Ground-state bootstrap of a star of double wells

On the whole of ℝ⁴, with ħ = 1, H = ½(p_x² + p_y² + p_z² + p_w²) + V and
  V = −0.5(x² + y² + z² + w²) + 0.1(x⁴ + y⁴ + z⁴ + w⁴) + 0.5xw + 0.25(x²y² + x²z²).
Bound the ground energy E₀ on both sides.

Bounds, including derived ones, are rounded outwards (lower ones down, upper ones up). Widths and growth factors come from the printed numbers, and keep two significant digits.

Expanded, V = 0.1x⁴ + 0.25x²y² + 0.25x²z² + 0.1y⁴ + 0.1z⁴ + 0.1w⁴ − 0.5x² + 0.5xw − 0.5y² − 0.5z² − 0.5w². The ground state is invariant under z → −z, y → −y, (x, w) → (−x, −w) and (y, z) → (z, y). The partial derivatives of V are
  V_x = 0.4x³ + 0.5xy² + 0.5xz² − x + 0.5w
  V_y = 0.5x²y + 0.4y³ − y
  V_z = 0.5x²z + 0.4z³ − z
  V_w = 0.4w³ + 0.5x − w
Stationarity, ⟨[H, O]⟩ = 0, gives
  O = xp_x: ⟨p_x²⟩ = 0.4⟨x⁴⟩ + 0.5⟨x²y²⟩ + 0.5⟨x²z²⟩ − ⟨x²⟩ + 0.5⟨xw⟩
  O = yp_y: ⟨p_y²⟩ = 0.5⟨x²y²⟩ + 0.4⟨y⁴⟩ − ⟨y²⟩
  O = wp_w: ⟨p_w²⟩ = 0.4⟨w⁴⟩ + 0.5⟨xw⟩ − ⟨w²⟩
  O = xp_w − wp_x: −0.4⟨x³w⟩ − 0.5⟨xy²w⟩ − 0.5⟨xz²w⟩ + 0.4⟨xw³⟩ + 0.5⟨x²⟩ − 0.5⟨w²⟩ = 0
So E₀ = ⟨ε⟩, with ε = 0.3x⁴ + 0.75x²y² + 0.75x²z² + 0.3y⁴ + 0.3z⁴ + 0.3w⁴ − x² + xw − y² − z² − w².

Every state has ⟨O†O⟩ ≥ 0, and the ground state also has ⟨O†[H, O]⟩ ≥ 0, as O cannot lower its energy. For O = ∂_x + W, with a polynomial W, these are ⟨P⟩ ≥ 0 and ⟨N⟩ ≥ 0, where
  P = xV_x + W² − W_x, N = ½V_xx − 2WV_x + 0.5|∇W|², and likewise in the other variables.

From below:
  O = ∂_x + 0.6x + 0.4w: P₁ = 0.4x⁴ + 0.5x²y² + 0.5x²z² − 0.64x² + 0.98xw + 0.16w² − 0.6
  O = ∂_y + 0.4y: P₂ = 0.5x²y² + 0.4y⁴ − 0.84y² − 0.4
  O = ∂_z + 0.4z: P₃ = 0.5x²z² + 0.4z⁴ − 0.84z² − 0.4
  O = ∂_w + 0.4x + 0.4w: P₄ = 0.4w⁴ + 0.16x² + 0.82xw − 0.84w² − 0.4
  ε − 0.5P₁ − 0.5P₂ − 0.5P₃ − 0.5P₄ = 0.1x⁴ + 0.25x²y² + 0.25x²z² + 0.1y⁴ + 0.1z⁴ + 0.1w⁴ − 0.76x² + 0.1xw − 0.58y² − 0.58z² − 0.66w² + 0.9
This equals −2.1 + 0.11x²y² + 0.11x²z² + vᵀGv, where the positive pivots of G's Gaussian elimination show that it is a sum of squares:
  v = (w², z², y², xw, x², 1), G = [0.1, 0, 0, 0, −0.009, −0.33; 0, 0.1, 0, 0, 0.07, −0.29; 0, 0, 0.1, 0, 0.07, −0.29; 0, 0, 0, 0.018, 0, 0.05; −0.009, 0.07, 0.07, 0, 0.1, −0.38; −0.33, −0.29, −0.29, 0.05, −0.38, 3], pivots ≈ 0.10, 0.10, 0.10, 0.018, 0.0012, 0.079
Hence E₀ ≥ −2.1.

From above:
  O = ∂_x + 1.3x + 0.1w: N₅ = −1.04x⁴ − 0.08x³w − 1.3x²y² − 1.3x²z² − 0.1xy²w − 0.1xz²w + 3.2x² − 1.1xw + 0.25y² + 0.25z² − 0.1w² + 0.35
  O = ∂_y + 0.9y: N₆ = −0.9x²y² − 0.72y⁴ + 0.25x² + 2.4y² − 0.095
  O = ∂_z + 0.9z: N₇ = −0.9x²z² − 0.72z⁴ + 0.25x² + 2.4z² − 0.095
  O = ∂_w + 0.1x + 0.9w: N₈ = −0.08xw³ − 0.72w⁴ − 0.1x² − 0.7xw + 2.4w² − 0.09
  −ε − 0.36N₅ − 0.45N₆ − 0.45N₇ − 0.45N₈ = 0.0744x⁴ + 0.0288x³w + 0.123x²y² + 0.123x²z² + 0.036xy²w + 0.036xz²w + 0.036xw³ + 0.024y⁴ + 0.024z⁴ + 0.024w⁴ − 0.332x² − 0.289xw − 0.17y² − 0.17z² − 0.044w²
This equals −0.73 + 0.079x²y² + 0.079x²z² + vᵀGv:
  v = (w², z², y², xw, x², 1), G = [0.024, 0, 0, 0.018, −0.022, −0.022; 0, 0.024, 0, 0.018, 0.022, −0.085; 0, 0, 0.024, 0.018, 0.022, −0.085; 0.018, 0.018, 0.018, 0.044, 0.0144, −0.1445; −0.022, 0.022, 0.022, 0.0144, 0.0744, −0.166; −0.022, −0.085, −0.085, −0.1445, −0.166, 0.73], pivots ≈ 0.024, 0.024, 0.024, 0.0035, 0.013, 0.033
Hence E₀ ≤ 0.73.

Give weight 1 to x, y, z and w and weight 2 to each momentum. Both conditions, for all O up to a total weight, and stationarity, for products of two such O, form a semidefinite program in the moments. Its least and greatest ⟨H⟩ bound E₀, and its duals are checked exactly. The width between the bounds is relative to the zero-point energy, E₀ − min V ≈ 2.38.

constraints | free moments | lower | upper | width | seconds
⟨V⟩ with position moments only | 14 | −2.8126 | none | — | 0.03
weight 2, without ⟨O†[H, O]⟩ ≥ 0 | 13 | −1.96 | none | — | 0.05
weight 2 (19 operators) | 13 | −1.96 | 0.63 | 1.1 | 0.07
weight 3 (55 operators) | 38 | −0.54 | 0.10 | 0.27 | 0.4
weight 4 (140 operators) | 88 | −0.4360 | −0.315 | 0.051 | 3
weight 5 (316 operators) | 197 | −0.43002 | −0.401 | 0.012 | 46

Trial states give E₀ ≤ −0.31 (Hartree product) and E₀ ≤ −0.42978 (26 oscillator states a variable). The bootstrap's upper bound passes the first at weight 4.

With constraints left out at weight 4, each bound's distance from the opposite end of the best interval, [−0.43002, −0.42978], grows by the factor in brackets:

restriction | lower | upper
no product of two momenta | −0.457 (×4.4) | −0.25 (×1.6)
⟨O†O⟩ only without momenta | −1.19 (×120) | 0.02 (×3.9)
⟨O†[H, O]⟩ ≥ 0 only to weight 3, stationarity kept | −0.54 (×18) | 0.10 (×4.6)
no O of weight 4 acts on y or z | −0.466 (×5.8) | −0.06 (×3.2)
no O of weight 4 acts on w | −0.498 (×11) | −0.11 (×2.8)

The same constraints bound other means. The further columns are uncertified.

mean of | certified at weight 4 | a loose optimum at weight 2, without ⟨O†[H, O]⟩ ≥ 0 | Hartree product state
x² | [1.34, 1.81] | 2.44 | 1.74
y² | [0.72, 0.89] | 1.16 | 0.67
w² | [2.05, 2.76] | 3.50 | 2.74
x²y² | [0.86, 1.06] | 0.013 | 1.16
z²w² | [1.55, 2.06] | 3.92 | 1.83
x⁴ | [3.8, 5.8] | 9.79 | 5.21
p_x² | [0.48, 0.62] | 0.30 | 0.63

The covariance of x² and y² is in [−0.76, 0.10], which leaves its sign open. O = x − 0.96w + 0.02x³ + 0.16x²w − 0.03xy² − 0.03xz² has zero mean, ⟨O[H, O]⟩ ≤ 0.5932 and ⟨O²⟩ ≥ 3.7821, so E₁ − E₀ ≤ 0.157 (diagonalization gives 0.071). The harmonic approximation min V + ½Σω, with min V ≈ −2.813 and ω ≈ 0.94, 0.94, 1.73, 2.00, gives −0.008, which is provably too high.